Blume–Emery–Griffiths model on the checkerboard lattice, with J₁, J₂, J₂′, J₃, K₁ and D

The infinite checkerboard lattice consists of the integer points (x, y) with x + y odd, with metric R² = x² + y². Only symmetries that also keep the grid of points with x and y both even count. Each site has a spin S = 0 or ±1, and H = Σ J SᵢSⱼ + Σ K Sᵢ²Sⱼ² + Σ D Sᵢ², counting each pair once, with couplings labelled by symmetry class.

class | R² | example | pairs per site
1 | 2 | (1,0) to (0,1) | 2
2 | 4 | (−1,0) to (1,0) | 1
2′ | 4 | (0,1) to (2,1) | 1
3 | 8 | (−1,0) to (1,2) | 2

Bound the ground-state energy per site, E₀, for (J₁, J₂, J₂′, J₃, K₁, D) = (12, −3, 4, 3, 1, 14), (−10, 5, 3, 2, 1, −3) and (20, 5, 10, 6, 6, 1).

With spatial averages Q = ⟨S²⟩, C = ⟨SᵢSⱼ⟩ and X = ⟨Sᵢ²Sⱼ²⟩, the energy per site is E = 2J₁C₁ + J₂C₂ + J₂′C₂′ + 2J₃C₃ + 2K₁X₁ + DQ. An inequality that holds in every state of a small cluster can be averaged over all the cluster's symmetry images. That makes it a linear constraint on these moments in any configuration, periodic or not. Below, a, b, c, … are the values on a cluster's sites, in order, and brackets give the classes of their pairs. Each step adds a constraint that the last optimum violates, and minimizes E again. The steps were picked from a wider search, with the final certificate known.

For (12, −3, 4, 3, 1, 14), E = 14Q + 24C₁ − 3C₂ + 4C₂′ + 6C₃ + 2X₁. Term by term, E ≥ −37 at the moments (Q, C₁, C₂, C₂′, C₃, X₁) = (0, −1, 1, −1, −1, 0).
On the pair a (−1,0), b (1,0) [in class 2], the integer N = a−b has ⟨N⟩ = 0 and ⟨N²⟩ = 2Q − 2C₂, so N(N−1) ≥ 0 gives L₁ = Q − C₂ ≥ 0. It was −1 at the last optimum; now linear programming gives E ≥ −34 at (0, −1, 0, −1, −1, 0).
On (1,0), (0,1) [in class 1], ab + a²b² ≥ 0 in all 3² states, so L₂ = C₁ + X₁ ≥ 0. It was −1; now E ≥ −32 at (0, −1, 0, −1, −1, 1).
On the sites of L₂, a² + b² − 2a²b² ≥ 0 in all 3² states, so L₃ = Q − X₁ ≥ 0. It was −1; now E ≥ −21 at (1, −1, 1, −1, −1, 1).
On the straight row a (0,−1), b (1,0), c (2,1) [ab, bc in class 1; ac in 3], a² + 2b² + c² + 2ab + 2ac + 2bc − a²b² − b²c² ≥ 0 in all 3³ states, so L₄ = 2Q + 2C₁ + C₃ − X₁ ≥ 0. It was −2; now E ≥ −9 at (1, −1, 1, −1, 1, 1).
On (1,0), (0,1), (2,1) [ab, ac in 1; bc in 2′], b² + c² + ab + ac + 2bc ≥ 0 in all 3³ states, so L₅ = Q + C₁ + C₂′ ≥ 0. It was −1; now E ≥ −5 at (1, −1, 1, 0, 1, 1).
On the sites of L₅, 2a² + b² + c² + 2ab + 2ac + 2bc − a²b² − a²c² ≥ 0 in all 3³ states, so L₆ = 2Q + 2C₁ + C₂′ − X₁ ≥ 0. It was −1, but (1, −1/2, 1, −1/2, −1/2, 1/2) still reaches −5.
On the sites of L₂, −a² − b² + a²b² ≥ −1 in all 3² states, so L₇ = 1 − 2Q + X₁ ≥ 0. It was −1/2; now E ≥ −10/3 at (2/3, −1/3, 2/3, −1/3, −1/3, 1/3).
On the square a (1,0), b (0,1), c (2,1), d (1,2), add these lines, whose means follow the arrows:
  a² + b² + c² + d² → 4Q
  2(ab + ac + bd + cd) → 8C₁
  2(ad + bc) → 4C₂′
Over 3⁴ states the least sum is 0, so L₈ = Q + 2C₁ + C₂′ ≥ 0. It was −1/3; now E ≥ −5/2 at (1/2, 0, 1/2, −1/2, −1, 0).
On the square a (−1,0), b (1,0), c (−1,2), d (1,2) [ab, cd in 2; ac, bd in 2′; ad, bc in 3], N = b+c−a−d has ⟨N⟩ = 0 and ⟨N²⟩ = 4Q − 4C₂ − 4C₂′ + 4C₃, so N(N−1) ≥ 0 gives L₉ = Q − C₂ − C₂′ + C₃ ≥ 0. It was −1/2; now E ≥ −1 at (1/2, 0, 0, −1/2, −1, 0).
The certificate is E + 1 = 4L₂ + 3L₄ + L₇ + 7L₈ + 3L₉, in which no term is negative. From above, a search of periodic cells suggests S = −1 where x ≡ 1 mod 2; otherwise S = +1 (2-site cell). Per cell SᵢSⱼ sums to −4 over 4, 2 over 2, 2 over 2 and 4 over 4 pairs, and the moments are (1, −1, 1, 1, 1, 1), so E₀ = −1.
Relative to the ordering energy (a uniformly random configuration’s energy minus this one’s), 92/9 + 1 = 101/9, the gap went 321%, 294%, 276%, 178%, 71%, 36%, 36%, 21%, 13%, 0, and dropping one constraint reopens it to 27% (L₂), 53% (L₄), 5.9% (L₇), 21% (L₈) or 13% (L₉).

For (−10, 5, 3, 2, 1, −3), E = −3Q − 20C₁ + 5C₂ + 3C₂′ + 4C₃ + 2X₁. With L₁ to L₉, E ≥ −67/2 at (1/2, 1, −1, −1, −1, 0).
On the sites of L₂, −ab + a²b² ≥ 0 in all 3² states, so L₁₀ = −C₁ + X₁ ≥ 0. It was −1; now E ≥ −33 at (1, 1, −1, −1, −1, 1).
On (−1,0), (1,0), (0,1) [ac, bc in 1; ab in 2], (2c−a−b)(2c−a−b−1) ≥ 0 gives L₁₁ = 3Q − 4C₁ + C₂ ≥ 0. It was −2; now E ≥ −23 at (1, 1, 1, −1, −1, 1).
On the sites of L₄, (a−2b+c)(a−2b+c−1) ≥ 0 gives L₁₂ = 3Q − 4C₁ + C₃ ≥ 0. It was −2, but (1, 1/2, −1, −1, −1, 1) still reaches −23.
On the sites of L₁₁, a² + b² + 2c² + 2ab − 2ac − 2bc − a²c² − b²c² ≥ 0 in all 3³ states, so L₁₃ = 2Q − 2C₁ + C₂ − X₁ ≥ 0. It was −1; now E ≥ −18 at (1, 1/2, 0, −1, −1, 1).
On the sites of L₄, a² + 2b² + c² − 2ab + 2ac − 2bc − a²b² − b²c² ≥ 0 in all 3³ states, so L₁₄ = 2Q − 2C₁ + C₃ − X₁ ≥ 0. It was −1; now E ≥ −15 at (1, 1, 1, −1, 1, 1).
On the sites of L₅, 2a² + b² + c² − 2ab − 2ac + 2bc − a²b² − a²c² ≥ 0 in all 3³ states, so L₁₅ = 2Q − 2C₁ + C₂′ − X₁ ≥ 0. It was −2; now E ≥ −13 at (1, 0, −1, −1, −1, 1).
On the centred square a (0,−1), b (2,−1), c (1,0), d (0,1), e (2,1), add:
  2c² + a² + b² + d² + e² → 6Q
  −3(ac + bc + cd + ce) → −12C₁
  2(ad + be) → 4C₂
  2(ab + de) → 4C₂′
  2(ae + bd) → 4C₃
Over 3⁵ states the least sum is 0, so L₁₆ = 3Q − 6C₁ + 2C₂ + 2C₂′ + 2C₃ ≥ 0. It was −3; now E ≥ −11 at (1, 1/2, 0, 0, 0, 1).
The certificate is E + 11 = 10L₇ + (11/3)L₁₃ + (8/3)L₁₄ + (5/3)L₁₅ + (2/3)L₁₆ + (1 − Q). Take S = −1 where x − y ≡ 1, 3 mod 8; otherwise S = +1 (8-site cell). Per cell SᵢSⱼ sums to 8 over 16, 0 over 8, 0 over 8 and 0 over 16 pairs, which matches the optimum, so E₀ = −11.
Relative to the ordering energy, −10/9 + 11 = 89/9, the gap went 228%, 222%, 121%, 121%, 71%, 40%, 20%, 0, and dropping one constraint reopens it to 25% (L₇), 22% (L₁₃), 16% (L₁₄), 25% (L₁₅) or 20% (L₁₆). For general couplings the multipliers are 2K₁ − 2J₁ − J₂ − J₂′ − 2J₃ on L₇, (J₂ − 2J₁ − 2J₂′ − 4J₃)/3 on L₁₃, (2J₃ − 2J₁ − 2J₂ − 2J₂′)/3 on L₁₄, (J₂′ − 2J₁ − 2J₂ − 4J₃)/3 on L₁₅, (J₁ + J₂ + J₂′ + 2J₃)/3 on L₁₆ and J₁ + J₂ + J₂′ + 2J₃ − 4K₁ − D on (1 − Q). Varying J₂ alone, the proof holds for 4 ≤ J₂ ≤ 15/2.

For (20, 5, 10, 6, 6, 1), E = Q + 40C₁ + 5C₂ + 10C₂′ + 12C₃ + 12X₁. With L₁ to L₁₆, E ≥ −543/29 at (18/29, −7/29, −1, −4/29, −15/29, 7/29).
On the sites of L₁₆, add:
  2c² + a² + b² + d² + e² → 6Q
  3(ac + bc + cd + ce) → 12C₁
  2(ad + be) → 4C₂
  2(ab + de) → 4C₂′
  2(ae + bd) → 4C₃
Over 3⁵ states the least sum is 0, so L₁₇ = 3Q + 6C₁ + 2C₂ + 2C₂′ + 2C₃ ≥ 0. It was −84/29; now E ≥ −11 at (2/3, −1/3, 1/3, 0, −1/3, 1/3).
On a (0,−1), b (−1,0), c (1,0), d (0,1), e (2,1), f (1,2), add:
  4(c² + d² + e² + f²) → 16Q
  7(ce + df) + 4(ac + bd + cd + ef) − 2ab → 28C₁
  4(cf + de) → 8C₂′
  4(ae + bf) → 8C₃
  2a²b² − (c²e² + d²f²) → 0, in class 1
Over 3⁶ states the least sum is 0, so L₁₈ = 4Q + 7C₁ + 2C₂′ + 2C₃ ≥ 0. It was −1/3; now E ≥ −61/6 at (2/3, −1/3, 1/6, 1/6, −1/3, 1/3).
The certificate is E + 61/6 = (65/18)L₂ + (16/9)L₄ + (61/6)L₇ + (1/9)L₉ + (23/9)L₁₇ + (5/2)L₁₈. Take S = −1 where y ≡ 0 mod 3; S = +1 for 1; otherwise S = 0 (6-site cell). Per cell SᵢSⱼ sums to −4 over 12, 1 over 6, 1 over 6 and −4 over 12 pairs, which matches the optimum, so E₀ = −61/6.
Relative to the ordering energy, 6 + 61/6 = 97/6, the gap went 53%, 5.2%, 0, and dropping one constraint reopens it to 15% (L₂), 6.3% (L₄), 52% (L₇), 0.52% (L₉), 37% (L₁₇) or 5.2% (L₁₈). The simpler choice of S = −1 where y ≡ 0 mod 4; S = +1 for 2; otherwise S = 0 (4-site cell) has moments (1/2, 0, 1/2, −1/2, −1/2, 0), so the certificate's nonzero terms are L₄ = 1/2 and L₁₇ = 1/2, and it lies (16/9)·(1/2) + (23/9)·(1/2) = 13/6 above the lower bound.

The searches whose results were kept took 0.3 s.